Four strictly correlated dipoles in a row of two model atoms

On a continuous line, the density ρ is a sum of normalized peaks, with weights 3.5 for exp(−|x|) and 0.5 for exp(−2|x − 6|). Pairs at distance d repel with w = 1/d³. V is the least mean repulsion of any plan, a joint distribution of the four positions with density ρ.

Bounds on the repulsion are rounded outwards (lower ones down, upper ones up), but the terms of a sum to the nearest. Gaps come from the printed numbers.

Let N(x) be the mean number to the left of x. For falling, convex w, Seidl's plan is optimal (Colombo, De Pascale and Di Marino): draw t uniformly from (0, 1), and put the dipoles where N(x) = t, t + 1, t + 2 and t + 3. It keeps the count in every interval as steady as whole numbers allow. Here the dipoles' territories meet at x = −0.56, 0.15 and 1.25.

To bound its energy, cut t into K equal slices. Since w is convex, a pair's mean repulsion in a slice is at least w at its mean distance (Jensen), and at most the chord of w there, drawn across all distances that the positions' ranges allow (w at the least, if they are unbounded). For K = 5, with the chords from unrounded positions:
t | ranges of the positions | mean positions | repulsion ≥ | ≤
0 to 0.2 | −∞ to −2.17, −0.56 to −0.38, 0.15 to 0.30, 1.25 to 1.76 | −3.169, −0.466, 0.224, 1.486 | 0.051 + 0.026 + 0.010 + 3.044 + 0.134 + 0.498 ≥ 3.76 | 5.43
0.2 to 0.4 | −2.17 to −1.48, −0.38 to −0.22, 0.30 to 0.46, 1.76 to 2.86 | −1.7828, −0.2982, 0.3785, 2.2132 | 0.306 + 0.099 + 0.016 + 3.227 + 0.063 + 0.162 ≥ 3.87 | 5.45
0.4 to 0.6 | −1.48 to −1.07, −0.22 to −0.09, 0.46 to 0.66, 2.86 to 5.57 | −1.260, −0.155, 0.561, 4.419 | 0.741 + 0.166 + 0.005 + 2.724 + 0.010 + 0.017 ≥ 3.66 | 5.03
0.6 to 0.8 | −1.07 to −0.78, −0.09 to 0.03, 0.66 to 0.92, 5.57 to 6.12 | −0.920, −0.029, 0.785, 5.882 | 1.414 + 0.202 + 0.003 + 1.854 + 0.005 + 0.008 ≥ 3.48 | 4.65
0.8 to 1 | −0.78 to −0.56, 0.03 to 0.15, 0.92 to 1.25, 6.12 to ∞ | −0.667, 0.090, 1.075, 6.631 | 2.305 + 0.189 + 0.003 + 1.046 + 0.004 + 0.006 ≥ 3.55 | 4.79

Averaging over the slices, with the last upper bound standing for V in gap/V:
K | V ≥ | V ≤ | gap/V | time
1 | 2.64 | no bound | – | 0.01 s
2 | 3.40 | 20.66 | 464% | 0.01 s
5 | 3.664 | 5.070 | 38% | 0.03 s
20 | 3.714 | 3.794 | 2.2% | 0.08 s
100 | 3.7172 | 3.7205 | 0.089% | 0.4 s
500 | 3.717394 | 3.717529 | 0.0036% | 2 s

The dual certificate is the Kantorovich potential u, whose slope at x is the leftward force from the other dipoles when one is at x. With u(−∞) = 0, uncertified and from unrounded positions:
x | ρ | N(x) | the others | u′ | u
−5 | 0.012 | 0.012 | −0.5, 0.2, 1.3 | 0.01 | 0.02
−4 | 0.032 | 0.032 | −0.5, 0.2, 1.3 | 0.03 | 0.04
−3 | 0.087 | 0.087 | −0.5, 0.2, 1.4 | 0.11 | 0.11
−2 | 0.24 | 0.237 | −0.3, 0.3, 1.9 | 0.52 | 0.36
−1 | 0.64 | 0.644 | −0.1, 0.7, 5.7 | 4.23 | 2.04
0 | 1.7 | 1.750 | −0.8, 0.8, 6.0 | 0.003 | 11.47
1 | 0.64 | 2.856 | −0.7, 0.1, 6.3 | −4.23 | 2.05
2 | 0.24 | 3.263 | −1.9, −0.3, 0.3 | −0.52 | 0.37
3 | 0.088 | 3.413 | −1.4, −0.2, 0.5 | −0.11 | 0.11
4 | 0.041 | 3.473 | −1.3, −0.2, 0.5 | −0.03 | 0.05
5 | 0.079 | 3.522 | −1.2, −0.1, 0.6 | −0.01 | 0.03
6 | 0.50 | 3.746 | −0.9, 0.0, 0.8 | −0.01 | 0.02
7 | 0.069 | 3.965 | −0.6, 0.1, 1.2 | −0.005 | 0.01

Moving the peaks, with their shapes fixed (K = 200):
centres | V ≥ | V ≤
0, 3 | 3.82278 | 3.82364
0, 4.5 | 3.73247 | 3.73330
0, 9 | 3.71134 | 3.71216
0, 12 | 3.71004 | 3.71087